A dilute three-dimensional Bose gas with two repulsive steps

Spinless bosons fill space, with ħ = mass = 1 and a pair potential v(r) that is 4 up to r = 0.3, 1 up to r = 1 and 0 beyond. We bound the ground-state energy per particle, e, in the thermodynamic limit, at the densities n = 0.00005, n = 5×10⁻⁷, n = 10⁻¹¹ and n = 5×10⁻²⁰.

Bounds on e are rounded outwards (lower ones down, upper ones up), and the gaps between them come from the printed numbers. Each k² is rounded down.

Solve ∇²f = vf outwards, with sinh(κr)/r and cosh(κr)/r, κ = √v: κ = 2 gives f′/f = 0.3907 at r = 0.3 and κ = 1 gives f′/f = 0.3315 at r = 1. Matching 1 − a/r gives the scattering length a = 0.3315/1.3315 = 0.2490. Energies marked * are in units of the dilute limit, 2πna. The mean field would give e* ≤ 1.448.

Dyson's lemma. If −∇²f + vf = k²f has f > 0 and f′ ≥ 0 up to R, then integrating along rays in the other particles' Voronoi cells gives H ≥ k²X/2, where X counts the particles with a neighbour within R. The others form a packing, so their share is at most √2/(nR³) (Hales), and e ≥ k²(1 − share)/2.

From above, take such an f with f′(b) just above 0, scaled to 1 from b on. Its product over pairs has e = (n/2)∫g(v − ½∇²ln f) (Jackson–Feenberg). The bracket is nonnegative, and as f ≤ 1 the pair distribution obeys g ≤ f²/(1 − h)², with h = n∫(1 − f²). So e ≤ e₂/(1 − h)², where e₂ = (n/2)∫(f′² + vf²).

Quantity | n = 0.00005 | n = 5×10⁻⁷ | n = 10⁻¹¹ | n = 5×10⁻²⁰
na³ | 7.72×10⁻⁷ | 7.72×10⁻⁹ | 1.54×10⁻¹³ | 7.72×10⁻²²
R | 38 | 180 | 7000 | 4.1×10⁶
k² | 0.0000137 | 1.28×10⁻⁷ | 2.17×10⁻¹² | 1.08×10⁻²⁰
packed share | 0.515 | 0.485 | 0.412 | 0.410
e* ≥ | 0.0424 | 0.0421 | 0.0407 | 0.0407
b | 15 | 60 | 2000 | 1.5×10⁶
h | 0.00709 | 0.00113 | 0.0000250 | 7.05×10⁻⁸
e₂* | 1.02026 | 1.0050 | 1.0001 | 1.0000
e* ≤ | 1.0349 | 1.0073 | 1.0002 | 1.0001

Cells (Lieb–Yngvason). In Neumann cells of side ℓ, keep a share η of the kinetic energy, with gap Δ = ηπ²/(2ℓ²), and turn the rest into UX, with U = (1 − η)k²/2. In the constant state |0⟩ of p particles, let q be the chance that a pair is within R, and q₀ ≤ 1 its value without walls. Then ⟨X⟩ ≥ x = p(q/q₀)(1 − (1 − q₀)^(p−1)), and counting pairs gives ⟨X²⟩/⟨X⟩ ≤ w = min(p, p(p − 1)q[2 + (p − 2)(4q₀ + (p − 3)q)]/x). Since X ≥ X|0⟩⟨0|X/⟨X⟩, the cell's energy Eₚ is at least the smaller root of E² − (Δ + Uw)E + ΔUx, and E₁ = 0. If Eₚ ≥ μp − c up to a p at which Eₚ ≥ μp, superadditivity extends that to all p, and e ≥ μ − c/(nℓ³). The tables show a few p, and their x, w and Eₚ* use unrounded inputs.

n = 0.00005: ℓ = 39, R = 12, k² = 0.000448 and η = 0.31 give Δ* = 12.9, U* = 1.98 and q = 0.08405. Take μ* = 0.4257.
p | 2 | 7 | 11
x | 0.1681 | 2.613 | 5.515
w | 2.000 | 7.000 | 11.00
Eₚ* | 0.2580 | 2.777 | 4.685
Eₚ* − μ*p | −0.5934 | −0.2029 | 0.0023
The worst of all p ≤ 11 is p = 2, so e* ≥ 0.4257 − 0.5934/2.96595, which certifies 0.225.

n = 5×10⁻⁷: ℓ = 210, R = 45, k² = 0.00000827 and η = 0.25 give Δ* = 35.8, U* = 3.96 and q = 0.03199. Take μ* = 0.6916.
p | 2 | 4 | 9 | 13
x | 0.06397 | 0.3682 | 1.997 | 4.001
w | 2.000 | 2.495 | 5.187 | 9.145
Eₚ* | 0.2086 | 1.174 | 5.579 | 9.001
Eₚ* − μ*p | −1.1746 | −1.5924 | −0.6454 | 0.0102
The worst of all p ≤ 13 is p = 4, so e* ≥ 0.6916 − 1.5924/4.6305, which certifies 0.347.

n = 10⁻¹¹: ℓ = 13000, R = 1300, k² = 3.4×10⁻¹⁰ and η = 0.11 give Δ* = 205, U* = 9.67 and q = 0.003733. Take μ* = 1.259.
p | 2 | 11 | 22 | 43 | 64
x | 0.007467 | 0.4030 | 1.654 | 6.195 | 13.25
w | 2.000 | 2.466 | 3.913 | 9.589 | 19.49
Eₚ* | 0.06601 | 3.547 | 14.36 | 49.48 | 85.33
Eₚ* − μ*p | −2.45199 | −10.302 | −13.338 | −4.657 | 4.754
The worst of all p ≤ 64 is p = 22, so e* ≥ 1.259 − 13.338/21.97, which certifies 0.651.

n = 5×10⁻²⁰: ℓ = 1.5×10⁷, R = 430000, k² = 9.39×10⁻¹⁸ and η = 0.022 give Δ* = 6170, U* = 58.7 and q = 0.00009553. Take μ* = 1.828.
p | 2 | 84 | 169 | 428 | 686
x | 0.0001911 | 0.6633 | 2.690 | 17.10 | 43.41
w | 2.000 | 2.678 | 4.753 | 19.88 | 48.50
Eₚ* | 0.01101 | 38.20 | 154.8 | 973.0 | 2363
Eₚ* − μ*p | −3.64499 | −115.352 | −154.132 | 190.616 | 1108.992
The worst of all p ≤ 686 is p = 169, so e* ≥ 1.828 − 154.132/168.75, which certifies 0.914.

Result | n = 0.00005 | n = 5×10⁻⁷ | n = 10⁻¹¹ | n = 5×10⁻²⁰
e* ≥, cells reoptimized for Temple's Ux(Δ − Uw)/(Δ − Ux) | 0.194 | 0.311 | 0.644 | 0.914
best gap/upper bound | 78% | 66% | 35% | 8.6%